Ten impenetrable particles of unequal masses

Point particles of masses 3, 3, 3, 4, 3, 3, 3, 3, 4 and 4 keep that order in a hard box of length 1. H = −Σ(1/mᵢ)∂ᵢ², and ψ vanishes at every contact, so this is a billiard in a 10-simplex. Bound its ground energy E, in units of π².

Bounds are rounded outwards (lower ones down, upper ones up). Percentages come from the printed bounds.

Equal masses m are free fermions with E = 385/m, and adding mass lowers E, so 385/4 ≤ E ≤ 385/3.

Let s₀, …, s₁₀ be the gaps. Their product φ is positive, and its local energy Hφ/φ, whose minimum is a lower bound (Barta), is 2/(3s₀s₁) + 2/(3s₁s₂) + 2/(3s₂s₃) + 1/(2s₃s₄) + 2/(3s₄s₅) + 2/(3s₅s₆) + 2/(3s₆s₇) + 2/(3s₇s₈) + 1/(2s₈s₉) + 1/(2s₉s₁₀). Apply AM–GM with the weights (8, 5, 6, 5, 6, 6, 6, 6, 5, 7)/60. The resulting monomial is least at s = (8, 13, 11, 11, 11, 12, 12, 12, 11, 12, 7)/120, so π²E ≥ 8×60³/(7⁷·8⁸·11⁴⁴·12⁴⁸·13¹³·15⁵·18³⁰·20¹⁰·24⁸·28⁷)^(1/60), or E ≥ 72.52.

Dropping the kinetic energy of every (k + 1)-th particle turns it into a wall that may stand anywhere. A block between walls costs e/length², and by Hölder the blocks together cost at least (Σ∛e)³. Unequal blocks are triangles and tetrahedra, certified by finite elements. Their e and all cube roots are rounded down.

k | frozen particles | blocks' masses and e | cost
1 | 1, 3, 5, 7, 9 | (3) 1/3; (4) 1/4; (3) 1/3; (3) 1/3; (4) 1/4 | (0.693 + 0.629 + 0.693 + 0.693 + 0.629)³ ≥ 37.15
1 | 2, 4, 6, 8, 10 | (3) 1/3; (3) 1/3; (3) 1/3; (3) 1/3; (4) 1/4 | (0.693 + 0.693 + 0.693 + 0.693 + 0.629)³ ≥ 39.33
2 | 1, 4, 7, 10 | (3, 3) 5/3; (3, 3) 5/3; (3, 4) 1.450 | (1.185 + 1.185 + 1.131)³ ≥ 42.91
2 | 2, 5, 8 | (3) 1/3; (3, 4) 1.450; (3, 3) 5/3; (4, 4) 5/4 | (0.693 + 1.131 + 1.185 + 1.077)³ ≥ 68.21
2 | 3, 6, 9 | (3, 3) 5/3; (4, 3) 1.450; (3, 3) 5/3; (4) 1/4 | (1.185 + 1.131 + 1.185 + 0.629)³ ≥ 70.44
3 | 1, 5, 9 | (3, 3, 4) 4.237; (3, 3, 3) 14/3; (4) 1/4 | (1.618 + 1.671 + 0.629)³ ≥ 60.14
3 | 2, 6, 10 | (3) 1/3; (3, 4, 3) 4.304; (3, 3, 4) 4.237 | (0.693 + 1.626 + 1.618)³ ≥ 61.02
3 | 3, 7 | (3, 3) 5/3; (4, 3, 3) 4.237; (3, 4, 4) 3.888 | (1.185 + 1.618 + 1.572)³ ≥ 83.74
3 | 4, 8 | (3, 3, 3) 14/3; (3, 3, 3) 14/3; (4, 4) 5/4 | (1.671 + 1.671 + 1.077)³ ≥ 86.29

Each particle moves in k of its k + 1 rows, so E ≥ 37.15 + 39.33 ≥ 76.48, E ≥ (42.91 + 68.21 + 70.44)/2 ≥ 90.78 and E ≥ (60.14 + 61.02 + 83.74 + 86.29)/3 ≥ 97.06. From above, try Πsᵃ, with a power a for each gap.

gap | adjacent Σ1/m | a | Σ(1/m)/(2a − 1) | mean s
s₀ | 1/3 | 5/4 | 2/9 | 3.5/43 = 0.081
s₁ | 1/3 + 1/3 = 2/3 | 3/2 | 1/3 | 4/43 = 0.093
s₂ | 1/3 + 1/3 = 2/3 | 3/2 | 1/3 | 4/43 = 0.093
s₃ | 1/3 + 1/4 = 7/12 | 3/2 | 7/24 | 4/43 = 0.093
s₄ | 1/4 + 1/3 = 7/12 | 3/2 | 7/24 | 4/43 = 0.093
s₅ | 1/3 + 1/3 = 2/3 | 3/2 | 1/3 | 4/43 = 0.093
s₆ | 1/3 + 1/3 = 2/3 | 3/2 | 1/3 | 4/43 = 0.093
s₇ | 1/3 + 1/3 = 2/3 | 3/2 | 1/3 | 4/43 = 0.093
s₈ | 1/3 + 1/4 = 7/12 | 3/2 | 7/24 | 4/43 = 0.093
s₉ | 1/4 + 1/4 = 1/2 | 3/2 | 1/4 | 4/43 = 0.093
s₁₀ | 1/4 | 5/4 | 1/6 | 3.5/43 = 0.081

With Σ(2a + 1) = 43 and the fourth column's sum, Dirichlet's integral gives π²E ≤ 42×41×(229/72)/4. A polynomial factor improves on it:

degree | terms | E ≤ | excess over 97.06 | time
0 | 1 | 138.8 | 43% | 9 ms
1 | 11 | 137.1 | 41% | 9 ms
2 | 66 | 128.1 | 32% | 20 ms
3 | 286 | 125.6 | 29% | 0.2 s

So 97.06 ≤ E ≤ 125.6, where the lower bound is that of k = 3. The last trial state has the mean gaps (0.077, 0.096, 0.097, 0.093, 0.094, 0.098, 0.098, 0.097, 0.093, 0.088, 0.070), which as rounded add up to 1.001.